Two-sided bounds on the ionization energies of GaI

GaI has a bond of 2.62 Å, with z pointing from Ga to I. Ĥ is the Coulomb Hamiltonian of 10 electrons (46 more are frozen) in 8 orbitals: 10σ² 11σ² 6π⁴ 12σ² of Hartree–Fock (RHF) in def2-TZVP (whose core potential replaces a further 28 electrons, not counted in the labels), and the span of their 3 most occupied MP2 natural virtuals. Its rounded integrals define a finite-basis problem, not the continuum one. Energies are in eV, with totals counted from E(RHF) = −2219.981 Eh. The Fock levels are 10σ −23.48, 11σ −13.45, 6π −9.83, 12σ −8.94, 7π 5.74 and 13σ 7.23. Percentages are uncertified weights of vectors in excitations i → a of the RHF determinant (only the largest are listed).

ψ is the lowest of 328 ¹A₁ states (in C₂v). Bound the vertical ionization energies I₁ ≤ I₂ ≤ …, counted within each symmetry, to ²A₁ and ²B₂ states of GaI⁺ in the same orbitals, with trial spaces of up to n + 1 holes and n particles (1h, 2h1p, …) and sharp floors under higher levels. Bounds are rounded outwards. Widths are taken from the printed bounds; other table entries, intermediate steps and diagnostics use unrounded values.

As exceptions, the intervals for I + ε and comparisons between bounds come from the printed numbers. In the tables, the Ritz value θ₁ is an upper bound, and so is rounded up.

A converged Temple bound fixes ψ's energy at −1.0048. Counted from there, Ritz values θ_j are upper bounds on I_j. Let W be the Gram matrix of their residuals, with W₁₁ = σ₁². Let β_m be level m + 1, rounded down after an untimed diagonalization and proved by a Cholesky factorization, so that I_(m+1) ≥ β_m. If θ_m < β_m, the eigenvalues of the m×m matrix θ_j δ_jk − W_jk/√((β_m − θ_j)(β_m − θ_k)) are lower bounds on I₁ to I_m (Lehmann; Temple for m = 1).

²A₁ has 616 states, beginning with 95% 12σ hole, 86% 11σ hole, 87% 6π 12σ → 7π and 88% 6π 12σ → 7π, and β₁ = 12.75, β₂ = 16.67 and β₃ = 16.75. The bare 12σ hole has θ = 8.942 + 1.005, and 32% of its variance is from 2h1p terms; its largest part is 18% 6π² 12σ → 7π². At 2h1p, θ₁ = 9.421, θ₂ = 13.433, W₁₁ = 22.65, W₂₂ = 19.26 and |W₁₂| = 5.926. Temple gives I₁ ≥ 9.421 − 22.65/(12.75 − 9.421) ≈ 2.61. For m = 2 the diagonal is 9.421 − 22.65/7.249 = 6.30 and 13.433 − 19.26/3.237 = 7.48, and the coupling 5.926/√(7.249×3.237) = 1.22, so I₁ ≥ 5.52 and I₂ ≥ 8.24.
space | size | ms | θ₁ | σ₁ | I₁ ≥ (m = 1) | I₁ ≥ (m = 2) | I₁ ≥ (m = 3) | I₂ without β₁
1h | 3 | 1 | 9.95 | 5.90 | −2.48 | −0.95 | – | [4.80, 14.46]
2h1p | 26 | 0.8 | 9.43 | 4.76 | 2.61 | 5.52 | – | [8.24, 13.44]
3h2p | 129 | 2 | 8.71 | 1.54 | 8.11 | 8.40 | – | [11.98, 12.86]
4h3p | 334 | 7 | 8.68 | 1.01 | 8.42 | 8.54 | 7.71 | [12.54, 12.78]
5h4p | 528 | 20 | 8.6518 | 0.172 | 8.6445 | 8.6480 | 8.6481 | [12.7508, 12.7606]
6h5p | 602 | 27 | 8.6515 | 0.0818 | 8.6498 | 8.6506 | 8.6506 | [12.7581, 12.7601]
At 5h4p, m = 3 is 2.0 times as tight as Temple. At 4h3p, m = 3 is 3.7 times looser than Temple.

²B₂ has 588 states, beginning with 94% 6π hole, 81% 12σ² → 7π, 80% 6π 12σ → 13σ and 63% 6π² → 7π, and β₁ = 16.99, β₂ = 17.86 and β₃ = 18.86. The bare 6π hole has θ = 9.831 + 1.005, and 28% of its variance is from 2h1p terms; its largest part is 14% 11σ 6π² → 7π 13σ. At 2h1p, Temple gives I₁ ≥ 10.270 − 4.443²/(16.99 − 10.270) ≈ 7.33.
space | size | ms | θ₁ | σ₁ | I₁ ≥ (m = 1) | I₁ ≥ (m = 2) | I₁ ≥ (m = 3)
1h | 1 | 1 | 10.84 | 5.70 | 5.54 | – | –
2h1p | 20 | 1 | 10.28 | 4.44 | 7.33 | −300 | −84.45
3h2p | 117 | 4 | 9.66 | 1.71 | 9.25 | −5.44 | 1.37
4h3p | 320 | 15 | 9.596 | 0.639 | 9.540 | 9.545 | 9.551
5h4p | 506 | 29 | 9.5879 | 0.185 | 9.5832 | 9.5837 | 9.5842
6h5p | 578 | 45 | 9.5875 | 0.0333 | 9.5872 | 9.5872 | 9.5872
At 5h4p, m = 3 is 1.3 times as tight as Temple. At 2h1p, m = 2 is 110 times looser than Temple.

The best bounds, including those from β, compare with Koopmans' theorem (ε is the Fock level, as rounded) as follows, for the distinct tabulated levels enclosed to within 2 eV:
state | largest part | I | width/I | Koopmans' −ε | I + ε
1 ²A₁ | 95% 12σ hole | [8.6506, 8.6515] | 0.010% | 8.94 | [−0.2894, −0.2885]
1 ²B₂ | 94% 6π hole | [9.5872, 9.5875] | 0.0031% | 9.83 | [−0.2428, −0.2425]
2 ²A₁ | 86% 11σ hole | [12.7581, 12.7601] | 0.016% | 13.45 | [−0.6919, −0.6899]